Weighted Anderson clusters for the spin-(1, ½) Heisenberg comb

Each cell n ∈ ℤ has spins aₙ and bₙ of lengths 1 and ½ (ħ = 1), and

H = Σₙ [aₙ·aₙ₊₁ + 0.5 aₙ·bₙ].

Bound the ground-state energy per cell, e, by sharing each coupling among its copies in a finite cluster, equally and then optimally.

Gaps and percentage ranges come from the printed, rounded bounds, and the ranges are rounded outwards (lower ends down, upper ends up).

If the translates of K add up to H, then e is at least K's lowest level. All bounds are verified and rounded outwards. On the consecutive sites a₁, b₁, a₂, equal shares give

K = a₁·a₂ + (1/2) a₁·b₁.

For total spin ½, with a₁ + b₁ of length ½ or 3/2, the matrix is [[−11/6, −√2/3], [−√2/3, −17/12]]. The sectors of K begin at −(13 + √17)/8 ≈ −2.1404 for total spin ½ (2 multiplets), −(1 + √41)/8 ≈ −0.925 for 3/2 (2) and 1.25 for 5/2 (1). So e ≥ −2.141.

On the consecutive sites a₁, b₁, a₂, b₂, a₃ (written a₁…a₃), equal shares give

K = (1/2) (a₁·a₂ + a₂·a₃) + (1/4) (a₁·b₁ + a₂·b₂).

The sectors of K begin at −1.586 for total spin 0 (4 multiplets), −1.7972 for 1 (9), −1.507 for 2 (8), −0.376 for 3 (4) and 1.25 for 4 (1). So e ≥ −1.798.

The lowest multiplet has ⟨a₁·a₂⟩ = −1.38 and ⟨a₂·a₃⟩ = −1.51; ⟨a₁·b₁⟩ = −0.88 and ⟨a₂·b₂⟩ = −0.51. To first order, moving part of a positive coupling to a copy with a higher mean raises the level. Optimizing and rounding gives

K = 0.5 a₁·a₂ + 0.5 a₂·a₃ + 0.5 a₂·b₂.

The sectors of K begin at −1.25 for total spin 0, −1.75 for 1, −1.75 for 2, −0.5 for 3 and 1.25 for 4. So e ≥ −1.75. These shares leave b₁ out altogether.

Matrix-product states of bond dimension χ give e ≤ −1.586 (χ = 2), −1.618 (χ = 4), −1.633 (χ = 8), −1.637 (χ = 16) and −1.638 (χ = 32 to 48). For 10 of the 16 clusters tried, picked by their results, the table has the lower bound with equal shares, that level's total spin, and the bound with optimized shares. A gap is the distance to −1.638 as a fraction of |e| ≈ 1.638.

cluster | spins | states | equal shares | total spin | gap | optimized | gap | time
a₁b₁a₂ | 3 | 18 | −2.141 | ½ | 31% | −2.141 | 31% | 0.01 s
a₁…b₂ | 4 | 36 | −2.141 | 0 | 31% | −2.141 | 31% | 0.01 s
a₁…a₃ | 5 | 108 | −1.798 | 1 | 9.8% | −1.75 | 6.8% | 0.02 s
b₁…a₄ | 6 | 216 | −1.798 | degenerate | 9.8% | −1.75 | 6.8% | 0.05 s
a₁…a₄ | 7 | 648 | −1.777 | ½ | 8.5% | −1.733 | 5.8% | 0.1 s
a₁…b₄ | 8 | 1296 | −1.78101 | 0 | 8.7% | −1.732 | 5.7% | 0.2 s
b₁…b₅ | 9 | 2592 | −1.78101 | ½ | 8.7% | −1.732 | 5.7% | 0.6 s
a₁…a₅ | 9 | 3888 | −1.731 | 1 | 5.7% | −1.687 | 3.0% | 0.4 s
a₁…b₅ | 10 | 7776 | −1.737 | ½ | 6.0% | −1.687 | 3.0% | 1 s
b₁…b₆ | 11 | 15552 | −1.737 | degenerate | 6.0% | −1.687 | 3.0% | 3 s

So −1.687 ≤ e ≤ −1.638. The lower bound comes from the row a₁…b₅, whose shares are listed below. The cluster b₁…b₅, which cuts a₁·a₂, a₁·b₁ on the left and a₅·a₆ on the right, leaves an optimized gap of 0.094, which is 1.9 times the 0.049 of a₁…a₅, which cuts a₀·a₁ on the left and a₅·a₆, a₅·b₅ on the right. On a₁…b₄ optimizing gains 0.04901. With the rest kept equal, reweighting aₙ·aₙ₊₁ alone recovers 32% of the unrounded gain; aₙ·bₙ alone, 37% (separate gains need not add up).

On a₁…b₅, the rounded shares below, listed from left to right, prove e ≥ −1.687. At the optimum, some state of the lowest level gives all copies of a term one mean. The means are uncertified.

term | copies' means at equal shares | new shares | common mean at the optimum | trial state
aₙ·aₙ₊₁ | −1.50, −1.28, −1.28, −1.50 | 0.16, 0.34, 0.34, 0.16 | −1.351 | −1.301
aₙ·bₙ | −0.84, −0.54, −0.68, −0.54, −0.84 | 0, 0.16, 0.18, 0.16, 0 | −0.672 | −0.674

The classical energy is −1.25, so fluctuations deepen it by 31.0 to 35.0%. Linear spin-wave theory gives −1.6174, above [−1.687, −1.638].

With coupling J on aₙ·bₙ, the cluster a₁…a₃ has these rounded best shares. The upper bounds use χ ≤ 16.

J | equal-share bound | shares of aₙ·aₙ₊₁ | aₙ·bₙ | e ≥ | e ≤
0.25 | −1.635 | 0.5, 0.5 | 0, 0.25 | −1.597 | −1.487
0.75 | −1.982 | 0.5, 0.5 | 0, 0.75 | −1.941 | −1.819
1 | −2.183 | 0.5, 0.5 | 0.2, 0.8 | −2.144 | −2.021
1.5 | −2.617 | 0.5, 0.5 | 0.25, 1.25 | −2.586 | −2.460